Random isotopes in a harmonic edge-centred honeycomb lattice: the zero-point energy

Atoms of mass 1 on the infinite edge-centred honeycomb lattice (A sites at the corners of hexagons and B sites on their edges) have one displacement x each. An A site (2/5 of all) has 3 neighbours, and a B site has 2 neighbours. A bond costs ½K(x_i − x_j)², with K = 1. Independently, with probability 2/3, each atom has its mass multiplied by 9.
Bound the quantum ground-state energy per atom, e, with ħ = 1.

Bounds and ranges, including those in percent, are rounded outwards (lower ends down, upper ends up). Gaps and other percentages come from the printed bounds.

Let ξ = 1 or 1/9 be the factor on an atom's inverse mass, so that ξ_k = ⟨ξᵏ⟩ = 11/27, 83/243, 731/2187, 6563/19683, 59051/177147. With D the force-constant matrix in mass-weighted coordinates, e = ½ tr √D per atom. This is 0.71515 to 0.71520 if every ξ = 1, and 0.23838 to 0.23840 if every ξ = 1/9. It is jointly concave in the ξ's and, as a trace norm, jointly convex in their square roots. By Jensen's inequality, the uniform crystal with ξ = 11/27 gives e ≤ 0.4566, and that with ξ = 25/81 = ⟨√ξ⟩² gives e ≥ 0.3973. The latter is also the energy of two pure domains, up to rounding.

At most μ₀ = 1 mode per atom can have ω > 0. The moments μ_k = tr Dᵏ per atom are sums over closed walks on the atoms. Staying has the weight 3/m on A and 2/m on B, and stepping along a bond −K/m. Using one atom j times brings a factor ξ_j:
μ₁ = 2.4ξ₁ = 44/45
μ₂ = 6ξ₂ + 2.4ξ₁² = 2974/1215
μ₃ = 15.6ξ₃ + 18ξ₁ξ₂ = 28136/3645
μ₄ = 42ξ₄ + 62.4ξ₁ξ₃ + 31.2ξ₂² + 7.2ξ₁²ξ₂ = 2612894/98415
μ₅ = 116.4ξ₅ + 210ξ₁ξ₄ + 210ξ₂ξ₃ + 48ξ₁²ξ₃ + 42ξ₁ξ₂² ≈ 95.96285

Now 2e sums ω over the modes, and μ_k sums ω²ᵏ. By Hölder's inequality, e ≤ ½√(μ₀μ₁) ≤ 0.4945 and e ≥ ½√(μ₁³/μ₂) ≥ 0.3089. Polynomials that are nonnegative for ω ≥ 0 and have no odd power beyond ω, summed over the modes, do better:
(ω − 0.5)²(ω − 2)²(ω² + 5ω + 7.25) = ω⁶ − 9.5ω⁴ + 35.8125ω² − 31.25ω + 7.25 ≥ 0, so 62.5e ≤ 7.25μ₀ + 35.8125μ₁ − 9.5μ₂ + μ₃, or e ≤ 0.4278.
ω(ω − 1)²(ω − 2)²(11ω³ + 66ω² + 139ω + 108) = 11ω⁸ − 114ω⁶ + 411ω⁴ − 740ω² + 432ω ≥ 0, so 864e ≥ 740μ₁ − 411μ₂ + 114μ₃ − 11μ₄, or e ≥ 0.3535.

Such polynomials with n double roots need the moments up to μ_2n, and the best roots are Gauss nodes. The moments are exact, from an expansion in the fluctuations of ξ with the listed number of terms.
n | μ_2n/μ_(2n−1) | terms | e ≥ | e ≤ | gap/upper bound | seconds from n − 1 to n
2 | 3.44 | 38 | 0.355 | 0.422 | 16% | 0.001
3 | 3.73 | 134 | 0.3803 | 0.4102 | 7.3% | 0.001
4 | 3.89 | 436 | 0.3895 | 0.4073 | 4.4% | 0.002
5 | 3.99 | 1394 | 0.3931 | 0.4050 | 2.9% | 0.004
6 | 4.06 | 4290 | 0.3956 | 0.4039 | 2.1% | 0.008
8 | 4.17 | 40052 | 0.3989 | 0.4031 | 1.0% | 0.07
10 | 4.25 | 366422 | 0.40004 | 0.40257 | 0.63% | 1
12 | 4.31 | 3304278 | 0.40092 | 0.40238 | 0.36% | 22
In all, 0.40092 ≤ e ≤ 0.40238.

The random mixture lies 0.9% to 1.3% above two pure domains, so zero-point motion strictly favours demixing. At other probabilities, with n = 11:
probability | μ₁ | μ₂ | e ≥ | e ≤ | excess over domains
0.1 | 164/75 | 7.3997 | 0.66908 | 0.66986 | 0.2% to 0.4%
0.25 | 28/15 | 806/135 | 0.59944 | 0.60061 | 0.5% to 0.8%
0.5 | 4/3 | 34/9 | 0.48095 | 0.48264 | 0.8% to 1.3%
0.75 | 0.8 | 82/45 | 0.36011 | 0.36192 | 0.7% to 1.3%
0.9 | 0.48 | 286/375 | 0.28652 | 0.28829 | 0.1% to 0.8%